Raising a lower bound with many small moment matrices: 6 electrons in 5 orbitals of cyclopropanone with its C2–C4 bond stretched to 2.10 Å

Cyclopropanone (C₃H₄O, SMILES O=C1CC1, with its heavy atoms numbered from the left), with its C2–C4 bond stretched from 1.46 to 2.10 Å. Its heavy atoms lie in the xy plane. Bond lengths in Å: O–C2 1.17. We keep 6 electrons in 5 atom-centred combinations of RHF/6-31G* orbitals, and freeze the other 24. They are 1 = p(C2), 2 = p(C4), 3 = pz(O), 4 = pz(C2), 5 = p(O).

Let a_p and b_p remove an up and a down electron from orbital p, and E_pq = a_p†a_q + b_p†b_q. Then H = Σ h_pq E_pq + ½ Σ (pq|rs) (E_pq E_rs − δ_qr E_ps) is defined by these rounded integrals, with h_pq = h_qp and (pq|rs) = (qp|rs) = (rs|pq). Any others are set to zero. That can drop small repulsion integrals, apart from their mean field, which we add to h. With that and the rounding, this H is only a model of the active space. Energies are in millihartree.
h11 = −2126, h22 = −1523, h33 = −2925, h44 = −2140, h55 = −2928, h12 = −83, h15 = −183, h25 = −3, h34 = −170
(11|11) = 617, (11|22) = 281, (11|33) = 365, (11|44) = 560, (11|55) = 373, (22|22) = 549, (22|33) = 184, (22|44) = 240, (22|55) = 187, (33|33) = 826, (33|44) = 388, (33|55) = 742, (44|44) = 639, (44|55) = 378, (55|55) = 825
(12|12) = 6, (14|14) = 33, (15|15) = 6, (34|34) = 7, (35|35) = 42
(11|12) = −20, (11|25) = 2, (11|34) = −4, (22|12) = −3, (22|15) = −4, (22|25) = 5, (22|34) = −2, (33|12) = −11, (33|15) = −4, (33|25) = 4, (33|34) = −11, (44|12) = −20, (44|34) = −3, (55|12) = −11, (55|15) = −4, (55|25) = 5, (55|34) = −10
(14|24) = −2, (14|35) = 5, (15|34) = 4

E₀ is the lowest energy of this finite-basis H for 6 electrons with total spin 0. ⟨H⟩ is linear in the moments γ_pq = ⟨E_pq⟩ and Γ(pq|rs) = ⟨E_pq E_rs⟩ − δ_qr γ_ps, the spin-free one- and two-electron reduced density matrices (RDMs). As H is real, we can take the state to be real, with γ_pq = γ_qp and Γ(pq|rs) = Γ(rs|pq) = Γ(qp|sr). Minimizing ⟨H⟩ over all values of the moments that meet a chosen set of necessary conditions is a semidefinite program, and gives a lower bound (the variational 2-RDM method, or bootstrap).

Our operators are the excitations E_pq, the triplet excitations M_pq = √6 b_p†a_q, the singlet pairs S_pq = b_q a_p + b_p a_q, the triplet pairs T_pq = √6 a_q a_p, the hole pairs S† and T†, and c_p = √2 a_p and c†. The square roots only clear fractions. Averaging a state over all directions of its spin leaves γ and Γ unchanged, so we always do so, for trial states too. Then γ and Γ determine the averages of our operators' products. Normal ordering gives
⟨S_pq†S_rs⟩ = Γ(pr|qs) + Γ(ps|qr)
⟨T_pq†T_rs⟩ = Γ(pr|qs) − Γ(ps|qr)
For holes, add 2δ_pq w_rs + 2δ_rs w_pq − δ_ps w_rq − δ_rq w_ps to each Γ(pq|rs), where w = δ − γ.

The N-representability conditions that we impose are:
- Sum rules, two for the number of electrons and one for the total spin: Σ γ_pp = 6, Σ_r Γ(pq|rr) = 5γ_pq and Σ_r Γ(pr|rq) = −γ_pq.
- Box bounds: 0 ≤ γ_pp ≤ 2, 0 ≤ Γ(pp|qq) ≤ 4, and any other γ is within ±1 and Γ within ±2.
- ⟨A†A⟩ ≥ 0 for each single operator A above.
- The square O†O has ⟨O†O⟩ ≥ 0 for every real combination O of the operators in a chosen basis, so that their moment matrix ⟨A†B⟩ is positive semidefinite. It has a block for each type of operator, and the constant 1 counts as type E. Complete blocks give the P (S, T), Q (S†, T†) and G (E, M) conditions.

This H is small enough to diagonalize, so we do that first. To make a trial state, we take the main kets of the exact lowest state, and optimize and round their amplitudes. This trial state, which we don't normalize, gives an upper bound. In its kets, pq creates the singlet pair a_p†b_q† + a_q†b_p†, and pp creates a_p†b_p†.
ψ = 50|22 33 55⟩ + 49|22 34 55⟩ + 38|12 33 55⟩ + 36|15 22 33⟩ + 35|12 34 55⟩ − 26|11 25 33⟩ + 23|22 44 55⟩ + 22|15 22 34⟩ + 15|12 44 55⟩ + 14|11 22 33⟩ − 14|11 25 34⟩ + 14|11 33 55⟩ + 12|11 34 55⟩ + 7|15 22 44⟩ + 5|11 22 34⟩ + 5|11 44 55⟩ − 4|11 25 44⟩ + |11 22 44⟩ + |14 22 35⟩
Its energy is U ≈ −9066.176, and its correlation energy, counted from the determinant of its most occupied natural orbitals, is 58. The orbitals hold 0.79, 1.51, 1.36, 0.64 and 1.69 electrons, each rounded separately. By the gap we mean U minus the lower bound, and by a gain or loss a rise or fall of the lower bound. We also solve with complete blocks beforehand, and use that bound and E₀ to judge our progress and decide when to stop.

We start with these operators in the basis:
Complete blocks: E, M
The bound is then −9078.42.

Small matrices are cheaper than large ones, so instead of enlarging that basis we now choose small sets of operators of one type, and require each set's own moment matrix to be positive semidefinite. Sets may overlap. A step can start a new set, extend one, or merge two, and its cost is the number of new entries below the diagonal. At each step we look for moves that would rule out the current minimizer, and shortlist them by cheap estimates that use ψ. We try each candidate by solving again, and keep the one that gains most for its cost. Those that we show or work through are picked afterwards: the best of each sort of move, and a random sample of the others. Choices are made before rounding, and ties or very near ties are broken arbitrarily. Gains, losses and computed bounds follow from the rounded gaps, so a very small gain or loss shows as zero. Moments, matrix entries, weights and other diagnostics are each rounded from unrounded values, so they can disagree in the last digits, or show as zero when small. Numbers are computed in floating point unless they are called proved. Proved bounds are rounded outwards, and the windows between them come from the printed numbers, as do percentages. By the minimizer we mean the optimal moments, taken near their analytic centre if they aren't unique.

Steps 1 to 5, showing only what we keep:
step | gap | choice | cost | gain
1 | 12.24 | start {S12†, S22†} | 1 | 2.79
2 | 9.45 | add S55† to {S12†, S22†} | 2 | 1.53
3 | 7.92 | start {T14†, T35†, T45†} | 3 | 1.49
4 | 6.43 | add T13† to {T14†, T35†, T45†} | 3 | 1.00
5 | 5.43 | add S33† to {S12†, S22†, S55†} | 3 | 0.98

The dual solution is a certificate: it writes ⟨H⟩ as the bound plus nonnegative terms, such as weighted squares. A term's slack is its value in ψ, so the slacks add up to the gap and show where the bound, or ψ, falls short. In a tight certificate, an operator's square can therefore have a large weight only if the operator nearly annihilates ψ. A certificate's split into squares isn't unique, so squares that we quote in different places can come from different splits.

Step 6. The gap is 4.45. We try 19 candidates, and show 6.
Slack in each block or other part of the certificate, leaving out any that rounds to zero: single operators 0.03, E 2.04, M 1.29, S† 0.71, T† 0.38.
candidate | a violated O | ⟨O†O⟩ | in ψ | cost | gain
add S15† to {S12†, S22†, S33†, S55†} | S55† + 0.2 S15† + 0.2 S33† | −0.0047 | 0.016 | 4 | 0.28
add S44† to {S12†, S22†, S33†, S55†} | S22† − 0.5 S33† + 0.4 S12† + 0.2 S44† | −0.020 | 0.011 | 4 | 0.14
add T24† to {T13†, T14†, T35†, T45†} | T45† + 0.7 T13† − 0.4 T24† − 0.3 T14† | −0.0092 | 0.012 | 4 | 0.30
start {S13†, S35†} | S35† + 0.4 S13† | −0.0026 | 0.0025 | 1 | 0.03
start {S23†, S35†} | S35† − 0.6 S23† | −0.0055 | 0.0056 | 1 | 0.06
start {T12†, T15†} | T15† + 0.8 T12† | −0.014 | 0.0003 | 1 | 0.13
We start {T12†, T15†}.

Step 7. The gap is 4.32. We try 18 candidates, and show 5.
The off-diagonal moments that lower the minimizer's energy most, relative to ψ, are Γ(14|14) = −0.05 (0.00 in ψ; coefficient 33 in ⟨H⟩, counting every term with this moment), Γ(35|35) = −0.018 (0.000 in ψ; coefficient 42 in ⟨H⟩), Γ(14|41) = −0.244 (−0.225 in ψ; coefficient 33 in ⟨H⟩) and Γ(11|12) = 0.261 (0.256 in ψ; coefficient −40 in ⟨H⟩).
candidate | a violated O | ⟨O†O⟩ | in ψ | cost | gain
add S44† to {S12†, S22†, S33†, S55†} | S22† − 0.5 S33† + 0.4 S12† + 0.2 S44† | −0.017 | 0.011 | 4 | 0.15
add T23† to {T13†, T14†, T35†, T45†} | T35† − 0.45 T13† + 0.26 T23† − 0.15 T14† | −0.0019 | 0.0031 | 4 | 0.06
add T24† to {T13†, T14†, T35†, T45†} | T45† + 0.7 T13† − 0.4 T24† − 0.3 T14† | −0.011 | 0.012 | 4 | 0.31
start {S35†, S45†} | S35† + 0.5 S45† | −0.0020 | 0.0034 | 1 | 0.01
start {T15†, T25†} | T15† − 0.6 T25† | −0.0056 | 0.00025 | 1 | 0.05
We add T24† to {T13†, T14†, T35†, T45†}.

Step 8. The gap is 4.01. We try 18 candidates, and show 6.
Terms with most slack, taking at most one from each block: the square of S55† + 0.38 S22† + 0.3 S12† + 0.17 S33† with weight 42 has 0.7; the square of E11 + 0.96 E44 + 0.69 E22 − 2.5 + … with weight 216 has 0.6.
candidate | a violated O | ⟨O†O⟩ | in ψ | cost | gain
add S11† to {S12†, S22†, S33†, S55†} | S12† + 0.9 S55† + 0.6 S11† + 0.2 S33† | −0.016 | 0.012 | 4 | 0.13
add S15† to {S12†, S22†, S33†, S55†} | S55† + 0.3 S15† + 0.17 S33† | −0.0046 | 0.0082 | 4 | 0.25
add T23† to {T13†, T14†, T24†, T35†, T45†} | T45† − 0.6 T23† − 0.4 T24† − 0.34 T14† + 0.3 T13† | −0.011 | 0.0046 | 5 | 0.23
start {S12†, S22†, S25†} | S22† + 0.25 S12† − 0.2 S25† | −0.00057 | 0.00019 | 3 | 0.03
start {T12†, T34†} | T34† − 0.7 T12† | −0.0050 | 0.00025 | 1 | 0.03
start {T15†, T25†} | T15† − 0.6 T25† | −0.0058 | 0.00025 | 1 | 0.05
We add S15† to {S12†, S22†, S33†, S55†}.

Step 9. The gap is 3.76. We try 18 candidates, and show 4.
candidate | a violated O | ⟨O†O⟩ | in ψ | cost | gain
add S11† to {S12†, S15†, S22†, S33†, S55†} | S12† + 0.7 S11† + 0.7 S55† | −0.014 | 0.011 | 5 | 0.19
start {S12†, S22†, S44†} | S22† + 0.34 S12† + 0.04 S44† | −0.0029 | 0.0028 | 3 | 0.06
start {S13†, S35†} | S35† + 0.4 S13† | −0.0059 | 0.0025 | 1 | 0.13
start {S35†, S45†} | S35† + 0.5 S45† | −0.0078 | 0.0034 | 1 | 0.10
We start {S13†, S35†}.

Step 10. The gap is 3.63. We try 18 candidates, and show 7.
The minimizer has Γ(15|15) = 0.080 (0.103 in ψ; coefficient 6 in ⟨H⟩) and Γ(55|55) = 1.394 (1.409 in ψ). For A = S12†, B = S55† and C = S11†,
⟨A†A⟩ = 2 − γ11 − γ22 + Γ(11|22) + Γ(12|21) = 0.716
⟨A†B⟩ = 2Γ(15|25) = −0.133, ⟨B†B⟩ = 4 − 4γ55 + 2Γ(55|55) = 0.030
⟨A†C⟩ = −2γ12 + 2Γ(11|12) = −0.957, ⟨B†C⟩ = 2Γ(15|15) = 0.161, ⟨C†C⟩ = 4 − 4γ11 + 2Γ(11|11) = 1.276
So O = A + 0.8B + 0.6C has ⟨O†O⟩ = −0.012, against 0.0026 in ψ.
candidate | a violated O | ⟨O†O⟩ | in ψ | cost | gain
add S11† to {S12†, S15†, S22†, S33†, S55†} | S12† + 0.8 S55† + 0.6 S11† | −0.012 | 0.0026 | 5 | 0.20
add S34† to {S12†, S15†, S22†, S33†, S55†} | S22† − 0.9 S33† + 0.4 S12† − 0.4 S34† | −0.046 | 0.0054 | 5 | 0.11
add S23† to {S13†, S35†} | S35† − 0.4 S23† + 0.17 S13† | −0.0016 | 0.0041 | 2 | 0.04
add T34† to {T12†, T15†} | T34† − 0.6 T12† | −0.0047 | 0.00025 | 2 | 0.10
start {S11†, S12†, S34†} | S12† + 0.75 S11† − 0.1 S34† | −0.0060 | 0.013 | 3 | 0.05
start {S25†, S33†, S34†} | S33† + 0.4 S34† + 0.2 S25† | −0.0031 | 0.012 | 3 | 0.01
start {T15†, T25†} | T15† − 0.7 T25† | −0.0086 | 0.00025 | 1 | 0.08
We start {T15†, T25†}.

Step 11. The gap is 3.55. We try 18 candidates, and show 6.
The minimizer has Γ(13|24) = 0.04 (0.00 in ψ; coefficient 0 in ⟨H⟩). For A = T34† and B = T12†,
⟨A†A⟩ = 6 − 3γ33 − 3γ44 + Γ(33|44) − Γ(34|43) = 0
⟨A†B⟩ = Γ(13|24) − Γ(14|23) = 0.0065, ⟨B†B⟩ = 6 − 3γ11 − 3γ22 + Γ(11|22) − Γ(12|21) = 0.004
So O = A − 0.7B has ⟨O†O⟩ = −0.0071, against 0.00025 in ψ.
candidate | a violated O | ⟨O†O⟩ | in ψ | cost | gain
merge {T12†, T15†} and {T15†, T25†} | T15† + 0.4 T12† − 0.3 T25† | −0.00043 | 0.00025 | 1 | 0.01
add S23† to {S13†, S35†} | S35† − 0.3 S23† + 0.2 S13† | −0.0016 | 0.0028 | 2 | 0.03
add T34† to {T12†, T15†} | T34† − 0.7 T12† | −0.0071 | 0.00025 | 2 | 0.12
start {S11, S34, S44} | S44 − 0.4 S34 + 0.2 S11 | −0.020 | 0.024 | 3 | 0.15
start {S12, S34, S44} | S44 − 0.4 S34 + 0.06 S12 | −0.0037 | 0.0078 | 3 | 0.02
start {T12†, T34†} | T34† − 0.7 T12† | −0.0071 | 0.00025 | 1 | 0.05
We add T34† to {T12†, T15†}.

Step 12. The gap is 3.43. We try 18 candidates, and show 7.
The minimizer has Γ(15|33) = 0.835 (0.840 in ψ; coefficient −8 in ⟨H⟩). For A = S35†, B = S13† and C = S23†,
⟨A†A⟩ = 2 − γ33 − γ55 + Γ(33|55) + Γ(35|53) = 0.05528
⟨A†B⟩ = −γ15 + Γ(13|35) + Γ(15|33) = −0.1537, ⟨B†B⟩ = 2 − γ11 − γ33 + Γ(11|33) + Γ(13|31) = 0.427
⟨A†C⟩ = −γ25 + Γ(23|35) + Γ(25|33) = 0.0909, ⟨B†C⟩ = −γ12 + Γ(12|33) + Γ(13|32) = −0.243, ⟨C†C⟩ = 2 − γ22 − γ33 + Γ(22|33) + Γ(23|32) = 0.154
So O = A + 0.24B − 0.2C has ⟨O†O⟩ = −0.00077, against 0.0024 in ψ.
candidate | a violated O | ⟨O†O⟩ | in ψ | cost | gain
merge {T15†, T25†} and {T12†, T15†, T34†} | T15† + 0.5 T34† − 0.4 T25† + 0.3 T12† | −0.00077 | 0.00032 | 2 | 0.01
add S23† to {S13†, S35†} | S35† + 0.24 S13† − 0.2 S23† | −0.00077 | 0.0024 | 2 | 0.01
add T23† to {T13†, T14†, T24†, T35†, T45†} | T35† + 0.5 T23† − 0.4 T13† + 0.32 T24† | −0.0058 | 0.0047 | 5 | 0.28
start {S11, S34, S44} | S44 − 0.4 S34 + 0.2 S11 | −0.018 | 0.024 | 3 | 0.11
start {S12, S34, S44} | S44 − 0.4 S34 + 0.06 S12 | −0.0022 | 0.0078 | 3 | 0.00
start {S14†, S35†, S45†} | S35† + 0.8 S45† + 0.2 S14† | −0.0045 | 0.00057 | 3 | 0.03
start {S25†, S33†, S34†} | S33† + 0.4 S34† + 0.2 S25† | −0.0059 | 0.012 | 3 | 0.02
We add T23† to {T13†, T14†, T24†, T35†, T45†}.

Step 13. The gap is 3.15. We try 18 candidates, and show 8.
Slack by part: E 1.45, M 0.70, S† 0.58, T† 0.42.
The minimizer has γ44 = 0.640 (0.635 in ψ) and Γ(14|23) = 0.029 (0.000 in ψ; coefficient 0 in ⟨H⟩). For A = T34†, B = T25† and C = T12†,
⟨A†A⟩ = 6 − 3γ33 − 3γ44 + Γ(33|44) − Γ(34|43) = 0.0000
⟨A†B⟩ = Γ(23|54) − Γ(24|53) = −0.0044, ⟨B†B⟩ = 6 − 3γ22 − 3γ55 + Γ(22|55) − Γ(25|52) = 0.006
⟨A†C⟩ = Γ(13|24) − Γ(14|23) = 0.000, ⟨B†C⟩ = 3γ15 + Γ(12|25) − Γ(15|22) = −0.003, ⟨C†C⟩ = 6 − 3γ11 − 3γ22 + Γ(11|22) − Γ(12|21) = 0.01
So O = A + 0.6B + 0.2C has ⟨O†O⟩ = −0.0034, against 0.00025 in ψ.
candidate | a violated O | ⟨O†O⟩ | in ψ | cost | gain
merge {T15†, T25†} and {T12†, T15†, T34†} | T34† + 0.6 T25† + 0.2 T12† | −0.0034 | 0.00025 | 2 | 0.04
add S11† to {S12†, S15†, S22†, S33†, S55†} | S12† + 0.7 S11† + 0.6 S55† | −0.011 | 0.0072 | 5 | 0.21
add S23† to {S13†, S35†} | S35† + 0.24 S13† − 0.2 S23† | −0.00077 | 0.0024 | 2 | 0.02
start {S11, S34, S44} | S44 − 0.4 S34 + 0.2 S11 | −0.014 | 0.024 | 3 | 0.09
start {S22, S34, S44} | S44 − 0.4 S34 + 0.04 S22 | −0.0029 | 0.0077 | 3 | 0.01
start {S11†, S12†} | S12† + 0.74 S11† | −0.0060 | 0.0014 | 1 | 0.06
start {S11†, S12†, S22†} | S12† + 0.6 S11† + 0.5 S22† | −0.0077 | 0.00051 | 3 | 0.09
start {T25†, T34†} | T34† + 0.5 T25† | −0.0030 | 0.00025 | 1 | 0.01
We start {S11†, S12†}.

Step 14. The gap is 3.09. We try 18 candidates, and show 5.
Off the diagonal, the energy is lowered most by Γ(14|14) = −0.04 (0.00 in ψ; coefficient 33 in ⟨H⟩), Γ(35|35) = −0.016 (0.000 in ψ; coefficient 42 in ⟨H⟩), Γ(14|41) = −0.238 (−0.225 in ψ; coefficient 33 in ⟨H⟩) and Γ(15|15) = 0.083 (0.103 in ψ; coefficient 6 in ⟨H⟩).
The minimizer has Γ(35|35) = −0.016 (0.000 in ψ; coefficient 42 in ⟨H⟩) and Γ(33|33) = 0.815 (0.826 in ψ). For A = S33†, B = S55† and C = S34†,
⟨A†A⟩ = 4 − 4γ33 + 2Γ(33|33) = 0.175
⟨A†B⟩ = 2Γ(35|35) = −0.031, ⟨B†B⟩ = 4 − 4γ55 + 2Γ(55|55) = 0.030
⟨A†C⟩ = −2γ34 + 2Γ(33|34) = −0.436, ⟨B†C⟩ = 2Γ(35|45) = 0.031, ⟨C†C⟩ = 2 − γ33 − γ44 + Γ(33|44) + Γ(34|43) = 1.094
So O = A + 0.5B + 0.4C has ⟨O†O⟩ = −0.010, against 0.015 in ψ.
candidate | a violated O | ⟨O†O⟩ | in ψ | cost | gain
merge {S12†, S15†, S22†, S33†, S55†} and {S11†, S12†} | S12† + 0.9 S55† + 0.6 S11† + 0.2 S33† | −0.012 | 0.012 | 4 | 0.15
add S11† to {S12†, S15†, S22†, S33†, S55†} | S12† + 0.9 S55† + 0.6 S11† + 0.2 S33† | −0.012 | 0.012 | 5 | 0.15
add S34† to {S12†, S15†, S22†, S33†, S55†} | S22† − S33† + 0.4 S12† − 0.4 S34† | −0.039 | 0.0060 | 5 | 0.09
add T12† to {T15†, T25†} | T15† + 0.4 T12† − 0.4 T25† | −0.00065 | 0.00025 | 2 | 0.01
start {S11, S34, S44} | S44 − 0.4 S34 + 0.2 S11 | −0.013 | 0.024 | 3 | 0.08
We merge {S12†, S15†, S22†, S33†, S55†} and {S11†, S12†}.

Step 15. The gap is 2.936. We try 18 candidates, and show 6.
candidate | a violated O | ⟨O†O⟩ | in ψ | cost | gain
merge {T15†, T25†} and {T12†, T15†, T34†} | T34† + 0.6 T25† + 0.4 T12† | −0.0032 | 0.00025 | 2 | 0.007
add S14† to {S13†, S35†} | S35† + 0.5 S13† + 0.1 S14† | −0.0017 | 0.00078 | 2 | 0.057
add S25† to {S11†, S12†, S15†, S22†, S33†, S55†} | S55† − 0.4 S25† + 0.1 S33† | −0.0017 | 0.0043 | 6 | 0.016
add T34† to {T15†, T25†} | T34† + 0.5 T25† | −0.0020 | 0.00025 | 2 | 0.003
start {S11, S34, S44} | S44 − 0.4 S34 + 0.2 S11 | −0.011 | 0.024 | 3 | 0.069
start {S22, S34, S44} | S44 − 0.4 S34 + 0.04 S22 | −0.0034 | 0.0077 | 3 | 0.013
We add S14† to {S13†, S35†}.

Step 16. The gap is 2.879. We try 18 candidates, and show 6.
Terms with most slack: the square of E11 + E44 + 0.68 E22 − 2.49 + … with weight 194 has 0.6; the square of S55† + 0.42 S15† + 0.17 S11† + 0.16 S22† + … with weight 65 has 0.36.
The minimizer has Γ(14|23) = 0.026 (0.000 in ψ; coefficient 0 in ⟨H⟩) and γ44 = 0.641 (0.635 in ψ). For A = T34†, B = T25† and C = T12†,
⟨A†A⟩ = 6 − 3γ33 − 3γ44 + Γ(33|44) − Γ(34|43) = 0
⟨A†B⟩ = Γ(23|54) − Γ(24|53) = −0.0055, ⟨B†B⟩ = 6 − 3γ22 − 3γ55 + Γ(22|55) − Γ(25|52) = 0.006
⟨A†C⟩ = Γ(13|24) − Γ(14|23) = 0.000, ⟨B†C⟩ = 3γ15 + Γ(12|25) − Γ(15|22) = −0.004, ⟨C†C⟩ = 6 − 3γ11 − 3γ22 + Γ(11|22) − Γ(12|21) = 0.004
So O = A + 0.7B + 0.4C has ⟨O†O⟩ = −0.0064, against 0.00025 in ψ.
candidate | a violated O | ⟨O†O⟩ | in ψ | cost | gain
merge {T15†, T25†} and {T12†, T15†, T34†} | T34† + 0.7 T25† + 0.4 T12† | −0.0064 | 0.00025 | 2 | 0.010
add S45† to {S13†, S14†, S35†} | S35† + 0.8 S45† + 0.2 S14† | −0.0033 | 0.00057 | 3 | 0.068
add T34† to {T15†, T25†} | T34† + 0.6 T25† | −0.0046 | 0.00025 | 2 | 0.009
add T25† to {T12†, T15†, T34†} | T34† + 0.6 T25† | −0.0046 | 0.00025 | 3 | 0.010
start {S11, S34, S44} | S44 − 0.4 S34 + 0.1 S11 | −0.0075 | 0.0092 | 3 | 0.043
start {T12†, T25†, T34†} | T34† + 0.7 T25† + 0.4 T12† | −0.0064 | 0.00025 | 3 | 0.009
We add S45† to {S13†, S14†, S35†}.

Step 17. The gap is 2.811. We try 17 candidates, and show 6.
The minimizer has Γ(35|35) = −0.015 (0.000 in ψ; coefficient 42 in ⟨H⟩) and Γ(33|33) = 0.813 (0.826 in ψ). For A = S33†, B = S55† and C = S34†,
⟨A†A⟩ = 4 − 4γ33 + 2Γ(33|33) = 0.1771
⟨A†B⟩ = 2Γ(35|35) = −0.0297, ⟨B†B⟩ = 4 − 4γ55 + 2Γ(55|55) = 0.031
⟨A†C⟩ = −2γ34 + 2Γ(33|34) = −0.438, ⟨B†C⟩ = 2Γ(35|45) = 0.033, ⟨C†C⟩ = 2 − γ33 − γ44 + Γ(33|44) + Γ(34|43) = 1.096
So O = A + 0.5B + 0.4C has ⟨O†O⟩ = −0.0067, against 0.015 in ψ.
candidate | a violated O | ⟨O†O⟩ | in ψ | cost | gain
merge {T15†, T25†} and {T12†, T15†, T34†} | T34† + 0.6 T25† + 0.4 T12† | −0.0026 | 0.00025 | 2 | 0.017
add S34† to {S11†, S12†, S15†, S22†, S33†, S55†} | S22† − S33† + 0.4 S12† − 0.4 S34† | −0.044 | 0.0060 | 6 | 0.106
add S24† to {S13†, S14†, S35†, S45†} | S35† + 0.93 S45† + 0.5 S14† + 0.34 S24† | −0.00058 | 0.0038 | 4 | 0.005
add T25† to {T12†, T15†, T34†} | T34† + 0.4 T25† | −0.0015 | 0.00025 | 3 | 0.017
start {S11, S34, S44} | S44 − 0.4 S34 + 0.1 S11 | −0.0052 | 0.0092 | 3 | 0.022
start {T25†, T34†} | T34† + 0.4 T25† | −0.0015 | 0.00025 | 1 | 0.011
We add S34† to {S11†, S12†, S15†, S22†, S33†, S55†}.

Step 18. The gap is 2.705. We try 15 candidates, and show 7.
candidate | a violated O | ⟨O†O⟩ | in ψ | cost | gain
merge {T15†, T25†} and {T12†, T15†, T34†} | T34† + 0.5 T25† + 0.4 T12† | −0.0021 | 0.00025 | 2 | 0.021
add S23† to {S13†, S14†, S35†, S45†} | S35† + 0.5 S45† − 0.4 S23† + 0.2 S14† | −0.00083 | 0.0020 | 4 | 0.012
add S44† to {S11†, S12†, S15†, S22†, S33†, S34†, S55†} | S22† + 0.4 S34† + 0.37 S44† + 0.3 S12† | −0.015 | 0.017 | 7 | 0.104
start {S11, S34, S44} | S44 − 0.4 S34 + 0.1 S11 | −0.0045 | 0.0092 | 3 | 0.016
start {S11†, S25†, S55†} | S55† − 0.7 S25† + 0.1 S11† | −0.0029 | 0.00015 | 3 | 0.009
start {S33†, S34†, S44†} | S33† + 0.72 S34† + 0.27 S44† | −0.00028 | 0.0013 | 3 | 0.000
start {T25†, T34†} | T34† + 0.4 T25† | −0.0013 | 0.00025 | 1 | 0.010
We add S44† to {S11†, S12†, S15†, S22†, S33†, S34†, S55†}.

Step 19. The gap is 2.601. We try 14 candidates, and show 7.
The minimizer has γ44 = 0.641 (0.635 in ψ). For A = T34† and B = T25†,
⟨A†A⟩ = 6 − 3γ33 − 3γ44 + Γ(33|44) − Γ(34|43) = 0
⟨A†B⟩ = Γ(23|54) − Γ(24|53) = −0.0029, ⟨B†B⟩ = 6 − 3γ22 − 3γ55 + Γ(22|55) − Γ(25|52) = 0.007
So O = A + 0.4B has ⟨O†O⟩ = −0.0012, against 0.00025 in ψ.
candidate | a violated O | ⟨O†O⟩ | in ψ | cost | gain
merge {T15†, T25†} and {T12†, T15†, T34†} | T34† + 0.5 T25† + 0.3 T12† | −0.0019 | 0.00025 | 2 | 0.030
add S25† to {S11†, S12†, S15†, S22†, S33†, S34†, S44†, S55†} | S55† − 0.4 S25† − 0.2 S34† − 0.15 S44† | −0.0024 | 0.0049 | 8 | 0.018
add T25† to {T12†, T15†, T34†} | T34† + 0.4 T25† | −0.0012 | 0.00025 | 3 | 0.030
start {S11, S34, S44} | S44 − 0.4 S34 + 0.1 S11 | −0.0065 | 0.0092 | 3 | 0.060
start {S12†, S25†, S55†} | S55† − 0.7 S25† − 0.15 S12† | −0.0014 | 0.00049 | 3 | 0.002
start {S25†, S34†, S55†} | S55† − 0.4 S25† − 0.03 S34† | −0.00070 | 0.0034 | 3 | 0.001
start {T25†, T34†} | T34† + 0.4 T25† | −0.0012 | 0.00025 | 1 | 0.017
We start {S11, S34, S44}.

We stop here to keep the program small. We end with 6 sets and 56 entries, for which the bound is −9068.717 and the gap is 2.541:
set | loss if removed
S11, S34, S44 | 0.060
S13†, S14†, S35†, S45† | 0.393
S11†, S12†, S15†, S22†, S33†, S34†, S44†, S55† | 7.78
T15†, T25† | 0.081
T12†, T15†, T34† | 0.144
T13†, T14†, T23†, T24†, T35†, T45† | 2.12
Merging all the sets of each type would take 114 entries and leave a gap of 2.513.

Completing every block, which gives all of P, Q and G, would leave a gap of 1.930. Adding the T1 and T2 conditions as well, ⟨O†O + OO†⟩ ≥ 0 for every cubic O, would leave 0.543.

The sum-of-squares certificate for the conditions that we chose, rounded to rational numbers and verified in exact arithmetic, proves E₀ ≥ −9068.718. These are some of its main squares:
weight | operator | slack
227 | E11 + 0.91 E44 + 0.56 E22 − 2.4 + … | 0.53
89 | T35† − 0.43 T13† + 0.18 T45† + 0.13 T23† + … | 0.10
66 | T45† + 0.5 T13† − 0.27 T24† − 0.25 T14† + … | 0.24
36 | E22 − 0.81 E21 − 0.5 E33 − 0.68 + … | 0.07
29 | M22 + 0.62 M12 − 0.36 M21 − 0.32 M52 + … | 0.07
21 | M34 + 0.76 M51 − 0.52 M52 + 0.4 M44 + … | 0.16
The operator T35† − 0.5 T13† puts an electron into the bonding combination of p(O) and p(C2), φ5 + 0.5φ1 (where φ_p is orbital p), which already holds 1.98 electrons. So its square averages to only 0.022 in ψ, against 0.20 for T35† alone.
The operator T24† + 0.6 T14† puts an electron into the bonding combination of p(C4) and p(C2), φ2 + 0.6φ1, which already holds 1.97 electrons. So its square averages to only 0.070 in ψ, against 1.0 for T24† alone.
To see why E21 and E22 go together, note that E21|12 34 55⟩ = E22|22 34 55⟩. These kets have amplitudes 35 and 49 in ψ, so they cancel in E21 − 0.71 E22. Its square averages to 0.22 in ψ, against 0.84 for E21 alone.

With the trial state, we have proved −9068.718 ≤ E₀ ≤ −9066.176, a window of 2.542, or 4.4% of ψ's correlation energy. Our earlier diagonalization gave E₀ ≈ −9066.686, so the lower bound is off by 2.032 and the upper by 0.510.